Temple and Schur bounds for Fe₃ as a sulfide-bridged linear trimer

Sites 1, 2 are Fe²⁺ (s = 2); site 3 is Fe³⁺ (s = 5/2). H = Σ J Sᵢ·Sⱼ over 3 bonds (model values, cm⁻¹):
J = 250 on 2–3
J = 90 on 1–3
J = 45 on 1–2
Bound E(S), the lowest energy of total spin S, and find the ground state's spin.

Bounds are rounded outwards (lower ones down, upper ones up), and the terms of Schur's sum are rounded up. Errors and differences come from the printed numbers.

With S(…) summing spins, H is H₀ = 250 S₂·S₃ + 90 S₁·S(2,3) plus V = −45 S₁·S₂. If S(2,3) has spin a, H₀ has Kambe's levels ε = 80 a(a+1) + 45 S(S+1) − 2113.75. Also −45 S₁·S₂ ≥ −45×2×2 = −180.

By Weyl, a sector's nth level is at least its nth ε − 180; ρ is this bound for n = 2. Its first Kambe state has ⟨H⟩ = η ≥ E, where each bond of V adds J × projection factors × the dot product of the groups it joins. V's squared elements w to other states follow from 6j symbols, and only nonzero ones are listed. Temple gives E ≥ η − Σw/(ρ − η) if η < ρ. The Schur complement gives E ≥ L if L < ρ and Σ w/(ε − 180 − L) ≤ η − L.

S = 3/2, 4 multiplets: a = 1/2 at ε = −1885, 3/2 at −1645, 5/2 at −1245, 7/2 at −685.
  η = −1885 − 45×(−4/3)×(−3/2) = −1975, and ρ = −1825.
  To a = 3/2 at −1645: w = 45²×7 = 14175
  Temple: E ≥ −1975 − 14175/150 ≥ −2069.5, worse than Weyl's −2065.
  Schur: L = −2040.8 works, as 14175/215.8 ≤ 65.69 ≤ 65.8.

S = 1/2, 2 multiplets: a = 3/2 at ε = −1780, 5/2 at −1380.
  η = −1780 − 45×(2/15)×(−9/2) = −1753, and ρ = −1560.
  To a = 5/2 at −1380: w = 45²×36/25 = 2916
  Temple: E ≥ −1753 − 2916/193 ≥ −1768.2.
  Schur: L = −1767.1 works, as 2916/207.1 ≤ 14.09 ≤ 14.1.

S = 5/2, 5 multiplets: a = 1/2 at ε = −1660, 3/2 at −1420, 5/2 at −1020, 7/2 at −460, …
  η = −1660 − 45×(−4/3) = −1600, and ρ = −1600.
  To a = 3/2 at −1420: w = 45²×98/9 = 22050
  Temple fails, as η ≥ ρ.
  Schur: L = −1748.5 works, as 22050/148.5 ≤ 148.49 ≤ 148.5.

Diagonalization certifies −2012.912 ≤ E(3/2) ≤ −2012.911. Errors from that upper end, relative to η − E ≈ −1975 + 2012.911 = 37.911, with Schur and Ritz keeping the lowest Kambe states exactly:
  Weyl: ≥ −2065 (137%)
  Temple: ≥ −2069.5 (149%)
  1 state: ≥ −2040.8 (74%), ≤ −1975 (100%)
  2 states: ≥ −2013.41 (1.3%), ≤ −2011.8 (2.9%)
  3 states: ≥ −2012.913 (<0.01%), ≤ −2012.907 (0.011%)
Second-order perturbation theory, −1975 − 14175/240 ≈ −2034.1, is too low by 56% of η − E.

For other spins Weyl gives E(7/2) ≥ −1285 from a = 3/2, E(9/2) ≥ −480 from a = 5/2, E(11/2) ≥ 575 from a = 7/2, and no less for the rest. So S = 3/2 is lowest, by between −1767.1 + 2012.911 = 245.811 and −1753 + 2012.912 = 259.912 cm⁻¹.